Delsarte–Yudin bounds for 40 particles on the sphere S² with the dome-shaped repulsion max(0, 1 − (r/1.7)²)²

N = 40 classical particles lie on the unit sphere in ℝ³, and r is the chord between two. The energy E sums max(0, 1 − (r/1.7)²)² over all 780 pairs, and E₀ is its minimum. Particles may coincide.

Bounds are rounded outwards (lower ones down, upper ones up). Gaps and the slack on the trial come from the printed bounds, and shares of the slack are rounded so that they add up.

Write max(0, 1 − (r/1.7)²)² as f(t), with t = x·y = 1 − r²/2. The zonal polynomials of S² are P₁ = t, P₂ = (3t² − 1)/2, P₃ = (5t³ − 3t)/2, P₄ = (35t⁴ − 30t² + 3)/8, P₅ = (63t⁵ − 70t³ + 15t)/8, … By the addition theorem, each structure factor S_k = 1 + (1/20) Σ_pairs P_k(t) is a sum of squares. For h = Σ c_k P_k,
E = 800 c₀ − 20 h(1) + Σ_pairs (f − h) + 20 Σ_(k≥1) c_k S_k,
so E₀ ≥ 800 c₀ − 20 h(1) if h ≤ f and c₁, c₂, … ≥ 0. Numerically f = 0.241 + 0.461 P₁ + 0.276 P₂ + 0.0360 P₃ − 0.0206 P₄ + 0.00554 P₅ + 0.00306 P₆ + … The negative P₄ term rules out h = f.

Linear programs find h, and interval arithmetic proves h ≤ f. The dual optimum (uncertified) gives a particle w partners at each contact point t, and its first negative S_k shows the least degree worth trying next.
degree | t (w) with w ≥ 0.01 | f(t) | lower bound | next S_k ≤ −0.002 (k ≤ 30) | seconds
1 | −0.026 (39) | 0.084 | 65.6 | S₂ = −18 | 0.08
2 | −1 (9.7), 0.298 (29.3) | 0, 0.264 | 154.87 | S₃ = −20 | 0.04
3 | −1 (6.7), 0 (26.7), 1 (5.7) | 0, 0.095, 1 | 163.913 | – | 0.05

The best of 300 descents puts the particles on 6 sites, to within r = 0.02: 4 sites holding 7 and 2 sites holding 6. Pairs of sites lie at t = −0.999 (×2), −0.998 (×1), −0.044 (×1), −0.024 (×4), −0.002 (×2), 0.025 (×4), 0.047 (×1). Its S_k start 0.0067, 0.024, 0.19, 23, 0.10, 4.9. Its verified energy gives 163.913 ≤ E₀ ≤ 164.280. Random positions average 187.85, so the correlation energy (the amount that the upper bound saves) is 23.57. Relative to the correlation energy, the gap is 419% at degree 1, 40% at 2 and 1.6% at 3.

A short certificate is exactly
h = 0.22988 + 0.4705 P₁ + 0.2701 P₂ + 0.0295 P₃,
with h ≤ f proved on 13 subintervals. It has h(1) = 0.99998 against f(1) = 1, so E₀ ≥ 163.904. Its slack on the trial is 0.376. From unrounded values, the S_k supply 81.2% of that, including S₁ (16.9%), S₂ (34.3%) and S₃ (30.0%). The table shares out the rest, assigning the trial's pairs to the nearest local minimum of f − h.
t | P₁, P₂, P₃ | f | h | pairs | share of slack
−1 | −1, 1, −1 | 0 | −0.00002 | 133 | 9.4%
7×10⁻⁵ | 7×10⁻⁵, −0.5, −0.0001 | 0.09487 | 0.09486 | 533 | 8.8%
1 | 1, 1, 1 | 1.00000 | 0.99998 | 114 | 0.6%

The same h gives E₀ ≥ 0.11494N² − 0.49999N for every N.
N | lower | trial's sites × occupancy | upper
38 | 146.973 | 2×7 + 4×6 | 147.362
39 | 155.324 | 3×7 + 3×6 | 155.690
40 | 163.904 | 4×7 + 2×6 | 164.280
41 | 172.714 | 5×7 + 1×6 | 172.972
42 | 181.7545 | 6×7 | 181.7650

Must particles come close? If all pairs have r ≥ r₀, h ≤ f is only needed there, and degree 30 gives E ≥ 163.947 for r₀ = 0.05, E ≥ 164.203 for r₀ = 0.1 and E ≥ 165.66 for r₀ = 0.2. The last exceeds the upper bound, so every ground state has a pair with r < 0.2.